Temple's bound by hand for the lowest S level of charges −1, −1, +4 with masses 4, 1, 20

Particles 1, 2 and 3 have charges −1, −1, +4 and masses 4, 1, 20, and move in continuous space. With ħ = 1,
H = p₁²/8 + p₂²/2 + p₃²/40 − 4/r₁ − 4/r₂ + 1/r₁₂,
where r₁ and r₂ are measured from particle 3 and p₃ = −p₁ − p₂.
The S sector has L = 0 and even parity. Its continuum starts at E∞ = −80/3, the 1s energy of the pair (1, 3), whose reduced mass is 10/3. Enclose its lowest level E₁ with a single exponential, relative to the binding energy B = E∞ − E₁.

Bounds are rounded outwards (lower ones down, upper ones up). Gaps and the final percentages come from the printed numbers.

Removing the recoil. Particle 3's kinetic energy and a share of particle 1's attraction form a hydrogenic problem, so p₃²/40 − 0.667/r₁ ≥ −20 × 0.667²/2. That leaves an atom with a fixed centre:
H ≥ H′ = p₁²/8 + p₂²/2 − 3.333/r₁ − 4/r₂ + 1/r₁₂ − 4.44889

The next level. Removing the positive term 1/r₁₂ lowers the first levels to −34.66666… (1s1s), −28.66666… (1s2s) and −27.55555… (1s3s). On 1s1s and 1s2s, r₁₂ has the matrix D ≈ [0.395845, −0.135538; −0.135538, 1.50542], and by Cauchy–Schwarz 1/r₁₂ is at least the operator that is D⁻¹ on them and 0 elsewhere (Bazley's projection). Adding D⁻¹ to their energies gives [−32.06006, 0.23468; 0.23468, −27.98126], with eigenvalues −32.074 and −27.968. 1s3s and the higher states stay put, so, rounding down, E₂ ≥ −27.97. With no level in between, (H − E₁)(H + 27.97) ≥ 0, which is Temple's E₁ ≥ ⟨H⟩ − σ²/(−27.97 − ⟨H⟩) for a state with ⟨H⟩ < −27.97 and variance σ².

An uncorrelated function. Take φ = exp(−13.3r₁ − 3.2r₂), with θᵢ the angle at particle i:
Hφ/φ = −31.9095 − 0.01/r₁ − 0.64/r₂ + 1/r₁₂ − 2.128 cos θ₃.
Here ⟨1/r₁⟩ = 13.3, ⟨1/r₂⟩ = 3.2, ⟨1/r₁₂⟩ ≈ 2.9826 and ⟨cos θ₃⟩ = 0, so ⟨H⟩ ≈ −31.9095 − 0.1330 − 2.0480 + 2.9826 = −31.1079, which rounds up to −31.107. Also ⟨1/r₁₂²⟩ ≈ 16.331, ⟨1/r₁²⟩ = 353.78, ⟨1/(r₁r₁₂)⟩ ≈ 40.959, ⟨1/r₂²⟩ = 20.48, ⟨1/(r₂r₁₂)⟩ ≈ 14.907, ⟨cos² θ₃⟩ = 1/3 and ⟨cos θ₃/r₁₂⟩ ≈ 0.40323. The covariances of 1/r₁, 1/r₂, 1/r₁₂ and cos θ₃ are
[177, 0, 1.29, 0; 0, 10.2, 5.36, 0; 1.29, 5.36, 7.44, 0.403; 0, 0, 0.403, 0.333].
Weighted by the coefficients in Hφ/φ, the diagonal gives 0.02 + 4.18 + 7.44 + 1.51 and the cross terms −8.60, so σ² ≈ 4.55. Subtracting 4.55/3.137 gives −32.558 ≤ E₁ ≤ −31.107.

A correlated function. Take φ = exp(−13.3r₁ − 3.4r₂ + 0.25r₁₂):
Hφ/φ ≈ −32.641563 − 0.01/r₁ − 0.43/r₂ + 0.6875/r₁₂ + 0.83125 cos θ₁ + 0.85 cos θ₂ − 2.261 cos θ₃.
Here ⟨1/r₁⟩ ≈ 13.24034, ⟨1/r₂⟩ ≈ 3.166621, ⟨1/r₁₂⟩ ≈ 2.923956, ⟨cos θ₁⟩ ≈ 0.2386433, ⟨cos θ₂⟩ = 58482/62647 and ⟨cos θ₃⟩ ≈ −0.01754730, so ⟨H⟩ ≈ −32.641563 − 0.132403 − 1.361647 + 2.010220 + 0.198372 + 0.793489 + 0.039674 = −31.093858, which rounds up to −31.093. The covariances of 1/r₁, 1/r₂, 1/r₁₂, cos θ₁, cos θ₂ and cos θ₃ are
[175.81, −0.098309, 1.3370, −0.99908, 0.39324, 0.073462; −0.098309, 10.166, 5.2301, 0.39324, −0.27684, 0.0052037; 1.3370, 5.2301, 7.0593, −0.056023, −0.21915, 0.39324; −0.99908, 0.39324, −0.056023, 0.31691, −0.016477, −0.29385; 0.39324, −0.27684, −0.21915, −0.016477, 0.027110, −0.020815; 0.073462, 0.0052037, 0.39324, −0.29385, −0.020815, 0.33240].
Weighted by the coefficients in Hφ/φ, the diagonal gives 0.01758 + 1.87969 + 3.33662 + 0.21898 + 0.01959 + 1.69927 and the cross terms −3.54833, so σ² ≈ 3.623. Subtracting 3.623/3.123 gives −32.254 ≤ E₁ ≤ −31.093.

For scale, a separate calculation with 91 Hylleraas terms gives −31.15145 ≤ E₁ ≤ −31.15111, whose upper end gives B ≈ 4.48. These are several choices of exp(−αr₁ − βr₂ + γr₁₂), some tuned on a coarse grid:
choice | α, β, γ | E₁ ≤ | σ² | E₁ ≥ | gap/B
hydrogenic | 40/3, 3.8095…, 0 | −30.810 | 9.37 | −34.11 | 0.74
tuned for ⟨H⟩ at γ = 0 | 13.3, 3, 0 | −31.126 | 4.74 | −32.628 | 0.34
tuned for Temple at γ = 0 | 13.3, 3.2, 0 | −31.107 | 4.55 | −32.558 | 0.32
tuned for ⟨H⟩ | 13.3, 3, −0.05 | −31.126 | 5.086 | −32.738 | 0.36
tuned for Temple | 13.3, 3.4, 0.25 | −31.093 | 3.623 | −32.254 | 0.26
exact cusps | 40/3, 3.8095…, 0.8 | −30.970 | 8.58 | −33.830 | 0.64

One more term, ψ = (1 + t f) exp(−13.3r₁ − 3.4r₂ + 0.25r₁₂), with t chosen for the lower bound:
f | t | E₁ ≤ | σ² | E₁ ≥ | gap/B
r₁₂² | −0.25 | −31.0355 | 3.055 | −32.033 | 0.22
r₁r₂ cos θ₃ | 0.91 | −31.131 | 1.89 | −31.729 | 0.13
(r₁ − r₂)² | 0.098 | −31.104 | 3.43 | −32.199 | 0.24
r₂² | 0.79 | −30.9755 | 3.1755 | −32.033 | 0.24
The table leaves out f = r₁₂, r₁r₂, r₁, r₂ and (r₁₂ − r₂), each of which removes under 3% of the lower bound's error. For f = r₁r₂ cos θ₃, in Lehmann's form, E₁ ≥ −27.97 + ‖(H + 27.97)ψ‖²/⟨ψ|H + 27.97|ψ⟩ ≈ −27.97 − (13.38 − 3.300t + 1.803t²)/(3.124 + 0.08205t − 0.04865t²), which at t = 0.91 is at least −31.729.

Measured from −31.15111, that function's upper bound is 0.45% of B higher and its lower bound 13% lower, against 78% without repulsion. Bazley's small matrix itself gives E₁ ≥ −32.08, which is 21% lower.